Second-order bounds on the kinetic energy of formaldehyde oxide

Formaldehyde oxide, H₂COO, has a symmetric H₂C–O unit in the yz plane, with z pointing from C to O, and O′ turned about z by τ from the +y side. It has C–H = 1.09 Å, C–O = 1.26 Å, O–O′ = 1.32 Å, ∠HCO = 117°, ∠COO′ = 120° and τ = 0°. Ĥ is the Coulomb Hamiltonian of 14 electrons (10 more are frozen) in 10 orbitals: 6a′² 7a′² 8a′² 1a″² 9a′² 10a′² 2a″² of Hartree–Fock (RHF) in cc-pVDZ, and the lowest 3 of the 5 virtual combinations closest to the STO-3G space. Its rounded integrals define a finite-basis problem, not the continuum one. Energies are in Eh, with totals counted from E(RHF) = −188.565 Eh. The Fock levels are 6a′ −0.912 (38% on C), 7a′ −0.767 (38% on O), 8a′ −0.711 (30% on O′), 1a″ −0.670 (65% on O), 9a′ −0.577 (37% on O), 10a′ −0.408 (89% on O′), 2a″ −0.375 (76% on O′), 3a″ 0.139 (62% on C), 11a′ 0.467 (50% on O′) and 12a′ 0.499 (55% on H). Percentages are uncertified weights of orbitals on sets of like atoms and, below, of vectors in excitations i → a of the RHF determinant (only the largest are listed).

ψ is the lowest of 2528 ¹A′ states (in Cs), and A is the kinetic energy, ½Σp² over the 14 active electrons (in Eh). Operators are projected on these states. Enclose ⟨A⟩ in ψ with a width quadratic in the error of the trial states φ: configuration interaction truncated by excitation rank. A sharp floor under the second level may be used. Bounds are rounded outwards. Widths are taken from the printed bounds; other table entries, intermediate steps and diagnostics use unrounded values.

As exceptions, shares of the width and ratios quoted in the text come from the printed numbers. The bound s on the sine of φ's angle to ψ is rounded up.

The one-electron matrix of A has the rounded eigenvalues 0.93, 1.01, 1.38, 2.2, 2.23, 2.61, 2.68, 2.79, 3.22, 4.22. Filling the unrounded ones from either end with 7 pairs gives A₋ = 26 ≤ A ≤ A₊ = 40. The second ¹A′ level (72% 2a″ → 3a″), rounded down, is β = 0.155. A verified Cholesky factorization of Ĥ − β plus a rank-one term proves that only ψ lies below it (this step needs the whole matrix, and is not timed below). Let E and a be the means in φ, r = (Ĥ − E)φ, σ = ‖r‖ and f = (A − a)φ. By Temple and Eckart, the sine of φ's angle to ψ is at most s = σ/√(σ² + (β − E)²).

For x ⊥ φ, subtracting [Ĥ, |x⟩⟨φ| − |φ⟩⟨x|] from A leaves ⟨A⟩ unchanged since ψ is an eigenstate (the hypervirial theorem). In φ, the mean becomes a′ = a − 2⟨r, x⟩ and the spread ρ = ‖f − Kx‖, where K is Ĥ − E projected off φ. Splitting ψ along and across φ then puts ⟨A⟩ between a′ ∓ 2sρ + s²(A∓ − a′ ∓ 2σ‖x‖), and solving Kx ≈ f removes the term linear in s.

CISDTQ has E = −0.0810 and σ = 0.01418, so s = 0.01418/√(0.01418² + 0.2360²) ≈ 0.0600. It has a = 28.7931, ‖f‖ = 1.677 and ⟨r, f⟩ = −1.52×10⁻⁵. On f, K has mean 0.90436 and root mean square 0.96228, so the best multiple is x = (0.90436/0.96228²) f = 0.977 f, with ρ = 1.677×√(1 − (0.90436/0.96228)²) ≈ 0.573. With x minimizing ρ among m vectors f, Kf, …:
m | ms | ρ | ‖x‖ | a′ | 2sρ | lower | upper
0 | – | 1.68 | 0 | 28.7931 | 0.201 | 28.58 | 29.04
1 | 20 | 0.573 | 1.64 | 28.7931 | 0.0687 | 28.71 | 28.91
2 | 38 | 0.340 | 1.96 | 28.7941 | 0.0408 | 28.74 | 28.88
4 | 65 | 0.157 | 2.26 | 28.7933 | 0.0188 | 28.764 | 28.853
8 | 100 | 0.0592 | 2.43 | 28.7934 | 0.00710 | 28.776 | 28.842
16 | 160 | 0.00138 | 2.50 | 28.7934 | 0.000166 | 28.782 | 28.835
32 | 270 | 3.73×10⁻⁷ | 2.50 | 28.7934 | 4.47×10⁻⁸ | 28.783 | 28.834

At m = 16 the bounds are 28.7934 − 0.000166 − 0.00360×(2.79 + 0.071) and 28.7934 + 0.000166 + 0.00360×(11.21 + 0.071). The two terms in ρ are then 0.63% of the width, against 87% at m = 0. The last x is 49% 2a″ → 3a″, 11% 1a″ → 3a″ and 8.3% 6a′ → 12a′, and its largest contributions to a′ − a are 4.8×10⁻⁵ (6a′² 9a′ 2a″² → 3a″² 11a′ 12a′²), 4.5×10⁻⁵ (6a′ 8a′ 9a′ 2a″² → 3a″² 11a′ 12a′²) and 3.7×10⁻⁵ (8a′² 9a′ 2a″² → 3a″² 11a′ 12a′²).

Diagonalization gives 28.7935, from which these errors are counted. Each row uses the first m within 15% of its best width, and the last column divides its width by 0.0385, the distance from RHF's 28.8320 to the uncertified true 28.7935 (A₋ or A₊ marks a bound no better than that):
φ | dimension | σ | s | error of a | of the last a′ | width at m = 0 | m used | lower | upper | relative width
RHF | 1 | 0.307 | 0.893 | 0.038 | −0.34 | 14 | 0 | A₋ | A₊ | 360
CISD | 136 | 0.106 | 0.418 | −0.017 | −0.011 | 5.4 | 4 | 28.0 | 31.1 | 81
CISDT | 604 | 0.0713 | 0.292 | −0.0076 | −0.0034 | 3.3 | 8 | 28.4 | 29.9 | 39
CISDTQ | 1528 | 0.0142 | 0.0600 | −0.00042 | −7.6×10⁻⁵ | 0.46 | 16 | 28.782 | 28.835 | 1.4
CISDTQ5 | 2268 | 0.00534 | 0.0227 | −4.9×10⁻⁵ | −1.0×10⁻⁵ | 0.17 | 16 | 28.7919 | 28.7993 | 0.19

For RHF the commutator gains less than 15%. From CISD to CISDTQ5, s falls 18-fold, the plain width 32-fold and the corrected one 420-fold. The RHF value, 28.83196, is first excluded by CISDTQ5, and that proves that correlation in this space lowers ⟨A⟩ by 0.0326 to 0.0401 Eh. Of the uncertified shift, −0.038, changes of occupation (chiefly 1a″ −0.041, 9a′ −0.017, 2a″ −0.097, 3a″ +0.139 and 11a′ +0.030) supply 0.132. The other −0.170 is off-diagonal, A_pq times the density matrix, with its largest term from 2a″–3a″ (2×0.600×(−0.144) ≈ −0.17).

Changing O–O′ from 1.32 Å, with new orbitals, CISDTQ5 gives:
O–O′ | RHF | range | s | m | ρ | a′ | lower | upper
1.10 Å | 29.064 | [26, 39.5] | 0.022 | 16 | 0.0013 | 29.2235 | 29.2219 | 29.2283
1.50 Å | 28.51 | [25.9, 39] | 0.039 | 16 | 0.0023 | 28.450 | 28.445 | 28.467
1.80 Å | 27.955 | [25.7, 37.5] | 0.14 | 8 | 0.038 | 27.98 | 27.92 | 28.18
2.10 Å | 27.756 | [25.7, 37] | 0.53 | 4 | 0.19 | 27.9 | 27.0 | 30.7

So ⟨A⟩ falls at each step up to 1.80 Å.